Temple and Lehmann bounds for a sum of two powers in the p wave

In the continuum in three dimensions, H = −∇² + V(r) (ħ = 1, mass ½), with V(r) = r + 0.2√r. Bound the lowest level E with ℓ = 1, using N-term polynomials in r times r² e^(−r) or in r² times r² e^(−0.25r²) as reduced radial functions. Errors are relative to the kinetic energy.

Bounds are rounded outwards (lower ones down, upper ones up), and Temple's parameter ρ is rounded down. Errors and the gap come from the printed numbers.

Temple's bound, E ≥ ⟨H⟩ − σ²/(ρ − ⟨H⟩) with σ² = ⟨H²⟩ − ⟨H⟩², follows from (H − E)(H − ρ) ≥ 0. It needs a ρ above ⟨H⟩ and no higher than the rest of this sector's spectrum. Interval arithmetic shows V + 2/r² ≥ 8.3919 + 0.063984/sinh²(0.2r) − 7.0656 sech²(0.2r). That Pöschl–Teller potential, a constant plus α²s(s − 1)/sinh²(αr) − α²b(b + 1) sech²(αr) with α = 0.2, s = 1.86 and b = 12.8, adds −α²(b − s − 2n)² to that constant for n nodes. It therefore has its second level at 8.3919 − (0.2·8.94)² ≈ 5.195, so take ρ = 5.19. For reference, node counting gives 3.65448386 < E < 3.65448387, with a kinetic energy near 1.17. The tables give the N-term Ritz upper bound, that state's variance and Temple bound, and Lehmann's lower bound. Brackets give errors from the middle of the node count's interval.

For u = r² e^(−r), Hu/u = 4/r − 1 + 0.2√r + r. ⟨1/r⟩ = 1/2 = 0.5, ⟨√r⟩ = 315√2 √π/512 ≈ 1.542164 and ⟨r⟩ = 5/2 = 2.5, so ⟨H⟩ ≈ 3.8084328. The square is 16/r² − 8/r + 1.6/√r + 9 − 0.4√r − 1.96r + 0.4r^(3/2) + r², so ⟨H²⟩ ≈ 5.3333333 − 4.0000000 + 1.0966499 + 9.0000000 − 0.6168656 − 4.9000000 + 1.6963803 + 7.5000000 ≈ 15.109498 and σ² ≈ 0.605338. Temple subtracts 0.605338/1.38157 ≈ 0.4382.
With u normalized and ru added, the matrices of 1, H and H² are S ≈ [[1, 2.5], [2.5, 7.5]], H ≈ [[3.80843, 9.84819], [9.84819, 32.5066]] and G ≈ [[15.1095, 40.0695], [40.0695, 149.256]]. From the unrounded entries, Ritz's equation is λ² − 9.46313λ + 21.4499 ≈ 0. Lehmann's bound, the best Temple bound in the span, is the root below ρ of det(G − ρH − λ(H − ρS)), here λ² − 13.5168λ + 34.4761 ≈ 0.
N | Ritz | its σ² | its Temple bound | Lehmann
1 | 3.81 (13%) | 0.605 | 3.37 (24%) | 3.37 (24%)
2 | 3.77 (9.9%) | 0.785 | 3.21 (38%) | 3.41 (21%)
3 | 3.705 (4.3%) | 0.270 | 3.52 (11%) | 3.623 (2.7%)
4 | 3.6612 (0.57%) | 0.0458 | 3.631 (2.0%) | 3.644 (0.90%)
6 | 3.6569 (0.21%) | 0.0349 | 3.634 (1.8%) | 3.6510 (0.30%)
8 | 3.654564 (0.0068%) | 0.00144 | 3.65362 (0.074%) | 3.65406 (0.036%)
At N = 8 (60 ms), the Ritz state's innermost 1% of probability carries 51% of σ², and its outermost 1% carries 33%.

For u = r² e^(−0.25r²), Hu/u = 2.5 + 0.2√r + r − 0.25r². ⟨√r⟩ ≈ 1.438813, ⟨r⟩ = 8√2/(3√π) ≈ 2.127692 and ⟨r²⟩ = 5, so ⟨H⟩ ≈ 3.665455. The square is 6.25 + √r + 5.04r + 0.4r^(3/2) − 0.25r² − 0.1r^(5/2) − 0.5r³ + 0.0625r⁴, so ⟨H²⟩ ≈ 6.250000 + 1.438813 + 10.723568 + 1.290060 − 1.250000 − 0.791347 − 6.383076 + 2.187500 ≈ 13.46552 and σ² ≈ 0.02996. Temple subtracts 0.02996/1.525 ≈ 0.01965.
Adding r²u gives S ≈ [[1, 5], [5, 35]], H ≈ [[3.66545, 18.0988], [18.0988, 142.749]] and G ≈ [[13.4655, 65.3712], [65.3712, 603.912]]. From the unrounded entries, Ritz's equation is λ² − 9.005188λ + 19.56733 ≈ 0. Lehmann's is λ² − 10.05225λ + 23.35827 ≈ 0.
N | Ritz | its σ² | its Temple bound | Lehmann
1 | 3.6655 (0.94%) | 0.0300 | 3.6458 (0.74%) | 3.6458 (0.74%)
2 | 3.6624 (0.68%) | 0.0277 | 3.644 (0.90%) | 3.6463 (0.70%)
3 | 3.65481 (0.028%) | 0.00267 | 3.6530 (0.13%) | 3.6532 (0.11%)
4 | 3.65476 (0.024%) | 0.00223 | 3.6533 (0.10%) | 3.6533 (0.10%)
6 | 3.654520 (0.0031%) | 0.000486 | 3.65420 (0.024%) | 3.65421 (0.023%)
8 | 3.6544932 (0.00080%) | 0.000174 | 3.65437 (0.0097%) | 3.65438 (0.0089%)
At N = 8 (70 ms), the Ritz state's innermost 1% of probability carries 51% of σ², and its outermost 1% carries 9%. The node count's ρ = 5.23 would take Lehmann's bound to 3.654389 (0.0081%).

With ρ = 5.19, the tables give at best 3.65438 ≤ E ≤ 3.6544932, a gap of 0.0097%.